A spin-7 Bose gas with collision energies 0, 9, 8, 6, 5, 7, 3, 6: bounds for all particle numbers

N bosons of spin f = 7 share one spatial mode, so each has 15 states. With n_F the number of pairs of total spin F = 0, 2, 4, 6, 8, 10, 12, 14,
H = 9 n₂ + 8 n₄ + 6 n₆ + 5 n₈ + 7 n₁₀ + 3 n₁₂ + 6 n₁₄.
Bound the ground-state energy E_N for every N, and the energy per pair e = lim 2E_N/N².

Bounds are rounded outwards (lower ones down, upper ones up), and the certificate's constant and x_F terms down. Gaps and percentages come from the printed numbers, and pair fractions are rounded to sum to 1.

The energy per pair is linear in the fractions x_F of pairs with each F, and any condensate bounds it from above. In one Zeeman state the x_F are squared Clebsch–Gordan coefficients, and the energies are about 6 for |7⟩, 4.556 for |6⟩, 5.591 for |5⟩, 5.319 for |4⟩, 5.481 for |3⟩, 5.874 for |2⟩, 6.129 for |1⟩ and 5.590 for |0⟩. The lowest has x = (0, 0, 0, 0, 0, 0, 13/27, 14/27). Among all superpositions of two Zeeman states, the following have the two lowest interior minima. The state √p |6⟩ + √(1 − p) |1⟩ has at most (41/9) p² + 6.1295 (1 − p)² + 8.1498 p(1 − p), which is at most 4.465 at p = 0.81. The state √p |6⟩ + √(1 − p) |0⟩ has at most (41/9) p² + 5.5898 (1 − p)² + 8.9401 p(1 − p), which is at most 4.550 at p = 0.929. Varying all 15 amplitudes gives e ≤ 4.442, with x ≈ (0, 0.00453, 0.00035, 0.00878, 0.15696, 0.01079, 0.47561, 0.34298).

For k = 1, …, 14, the rank-k multipole's square, N + 2 Σ R_k(F) n_F with the 6j symbol R_k(F) = 15{7 7 F; 7 7 k}, isn't negative. So G_k = Σ R_k(F) x_F ≥ −1/(N − 1), which tends to 0. Minimizing over the x_F under such conditions bounds e from below. Start from e ≥ 0 at x₀ = 1, and each time impose the violated one that gains most. Only the closest runners-up are named, and bounds come from the unrounded minima.
1. G₃ = (−18564 x₀ − 12867 x₂ − 2549 x₄ + 6405 x₆ + 7890 x₈ + 81 x₁₀ − 8567 x₁₂ + 8281 x₁₄)/18564 is −1 there. Imposing G₃ ≥ 0 gives e ≥ 3.508, at x₀ ≈ 0.298 and x₈ ≈ 0.702. In its place, G₁₃ (which was −1.0) would give 2.999, G₁₁ (which was −1.0) would give 2.979 and G₉ (which was −1.0) would give 2.747.
2. G₉ ≈ −x₀ + 0.4508 x₂ − 0.2781 x₄ + 0.2069 x₆ − 0.2348 x₈ + 0.3669 x₁₀ + 0.0921 x₁₂ + 0.0015 x₁₄ is −0.463 there. Imposing G₉ ≥ 0 gives e ≥ 4.264, at x₆ ≈ 0.190, x₈ ≈ 0.348 and x₁₂ ≈ 0.462. In its place, G₅ (which was −0.55) would give 4.202, G₁₃ (which was −0.26) would give 3.986 and G₁ (which was −0.55) would give 3.924.
3. G₄ ≈ x₀ + 0.5079 x₂ − 0.1959 x₄ − 0.4307 x₆ + 0.0043 x₈ + 0.3929 x₁₀ − 0.1796 x₁₂ + 0.2583 x₁₄ is −0.163 there. Imposing G₄ ≥ 0 gives e ≥ 4.350, at x₀ ≈ 0.001, x₈ ≈ 0.186, x₁₂ ≈ 0.485 and x₁₄ ≈ 0.328. In its place, G₂ (which was −0.22) would give 4.338.
All 14 now hold. As Σ x_F = 1,
9 x₂ + 8 x₄ + 6 x₆ + 5 x₈ + 7 x₁₀ + 3 x₁₂ + 6 x₁₄ ≥ 4.35 + 2.97 G₃ + 2.63 G₉ + 1.24 G₄ + 0.01 x₀ + 4.8931 x₂ + 5.0321 x₄ + 0.6153 x₆ + 1.1847 x₁₀,
so for every N, 4.35 N(N − 1) − 6.84 N ≤ 2E_N ≤ 4.442 N(N − 1). This certificate is rounded.

Unrounded, the best condensate has, for k ≤ 8, G₁ ≈ 0.42, G₂ ≈ 0.052, G₃ ≈ 0.00011, G₄ ≈ 0.0065, G₅ ≈ 0.090, G₆ ≈ 0.23, G₇ ≈ 0.21, G₈ ≈ 0.068. With its energy rounded up to 4.442, the excess of 0.092 over 4.35 comes from the certificate's terms (multiplier times value in the unrounded state), led by 2.63·0.0152 for G₉ (43%), 4.8931·0.00453 for x₂ (24%), 1.1847·0.0108 for x₁₀ (14%), 1.24·0.00652 for G₄ (9%) and 0.6153·0.00878 for x₆ (6%). The other 4% is rounding and smaller terms.

Any q of the bosons have at least the q-particle ground energy, so that energy per pair also bounds e. It can be taken for the plain H, or after subtracting the best multiples of the G_k.
q | levels | e ≥, plain | e ≥, with G_k | gap | time
2 | 8 | 0.000 | 4.350 | 7.7% | 2 ms
3 | 32 | 3.205 | 4.351 | 7.6% | 0.2 s
4 | 126 | 3.205 | 4.352 | 7.6% | 0.6 s
Gaps are shares of 169/30 − 4.442, the gain over the mean pair energy. So 4.352 ≤ e ≤ 4.442, with the lower bound from the row q = 4, whose own certificate isn't printed. With the energy capped at that upper bound, the linear program proves that the optimal condensate has x₀ ≤ 0.041 and a spin per boson, √(56 G₁), of 3.74 to 5.46.

At finite N, the bounds on E_N are:
N | ≥ (same certificate) | ≥ (linear program at this N) | ≤ (diagonalization) | ≤ (condensate)
4 | 12.4 | 16.5 | 19.3 | 26.7
5 | 26.4 | 31.1 | 38.2 | 44.5
6 | 44.7 | 49.7 | 57.3 | 66.7
8 | 94.4 | 99.9 | 114.0 | 124.4